6 repelling beads joined by 10 springs

Classical beads a to f move in three dimensions. Each of the springs ab, ad, af, bc, bd, be, bf, cd, de, ef has the energy r²/2, and each of the 15 pairs of beads adds 1/r, r being their distance. Springs can cross. Enclose the lowest energy E₀.

Bounds are rounded outwards (lower ones down, upper ones up), the best c down, and energies in other dimensions up. Gaps come from the printed bounds.

For any w > 0, 1/r ≥ m(w) − wr²/2 with m = (3/2)w^(1/3), and equality at w = 1/r³. Giving each pair a weight w leaves Σ m(w) plus a quadratic form in the positions, with the matrix Ω = L − L(w), where L is the springs' graph Laplacian and L(w) that of the weights. So Ω ⪰ 0 proves E₀ ≥ Σ m(w).

Equal weights. The degrees are 3, 5, 2, 4, 3, 3, and det(λ − L) = λ(λ − 3)(λ − 6)(λ³ − 11λ² + 37λ − 37). Its lowest nonzero root, 1.8299, must cover the eigenvalue 6w of L(w), so w = 0.3049 (rounded down) and E₀ ≥ 15.14.

Paths. There are 10, 5 pairs at graph distances D = 1, 2. Try w = c/D³. By Cauchy–Schwarz a pair's r² is at most D times the sum of r² along a shortest path, so it loads each spring there by c/D², shared equally among such paths. The loads, divided by c, are
bc: 1 + 2/4 = 1.5
bf: 1 + (4/3)/4 = 1.3333
ad de: 1 + (7/6)/4 = 1.2917
cd: 1 + 1/4 = 1.25
ab be: 1 + (5/6)/4 = 1.2083
af ef: 1 + (2/3)/4 = 1.1667
bd: 1 + (1/3)/4 = 1.0833
Loads up to 1 keep Ω ⪰ 0, so c ≈ 0.6667. The unrounded c gives m ≈ 1.31037, 0.65519 and E₀ ≥ 16.37. Testing Ω directly allows c = 0.7782, for 17.24.

Free weights. E is convex in the Gram matrix of the beads, so its minimum in 5 dimensions is easy to find, and its unrounded distances give the best w, here rounded down.
pairs | D | r | w | m
ab be | 1 | 1.052 | 0.859 | 1.4259
ad de | 1 | 1.169 | 0.625 | 1.2825
af ef | 1 | 1.082 | 0.789 | 1.3861
bc | 1 | 1.195 | 0.585 | 1.2545
bd | 1 | 0.924 | 1.26 | 1.6201
bf | 1 | 1.095 | 0.76 | 1.3689
cd | 1 | 1.098 | 0.754 | 1.3653
ac ce | 2 | 1.878 | 0.15 | 0.7970
ae | 2 | 1.516 | 0.287 | 0.9894
cf | 2 | 2.281 | 0.0842 | 0.6574
df | 2 | 1.643 | 0.225 | 0.9123
Ω has the diagonal 0.29, 0.677, 0.277, 0.511, 0.29, 0.353, and exact elimination finds only the positive pivots 0.290, 0.608, 0.007, 0.006, 0.005. So E₀ ≥ 17.950. Weights of 14 digits (<0.01 s) give 17.962627, and with the best of 150 descents in 3D,
17.962627 ≤ E₀ ≤ 17.962628.

Relative to the upper bound, the gap is 16% with equal weights, 8.9% with paths, 4.0% with the best c and under 0.0001% with free weights. The relaxed optimum spans 3 dimensions (numerically), with Σx² = 3.15, 1.15, 0.573 along its principal axes. The best energies found in 1D (21.0253) and in 2D (18.3252) obey the same bound.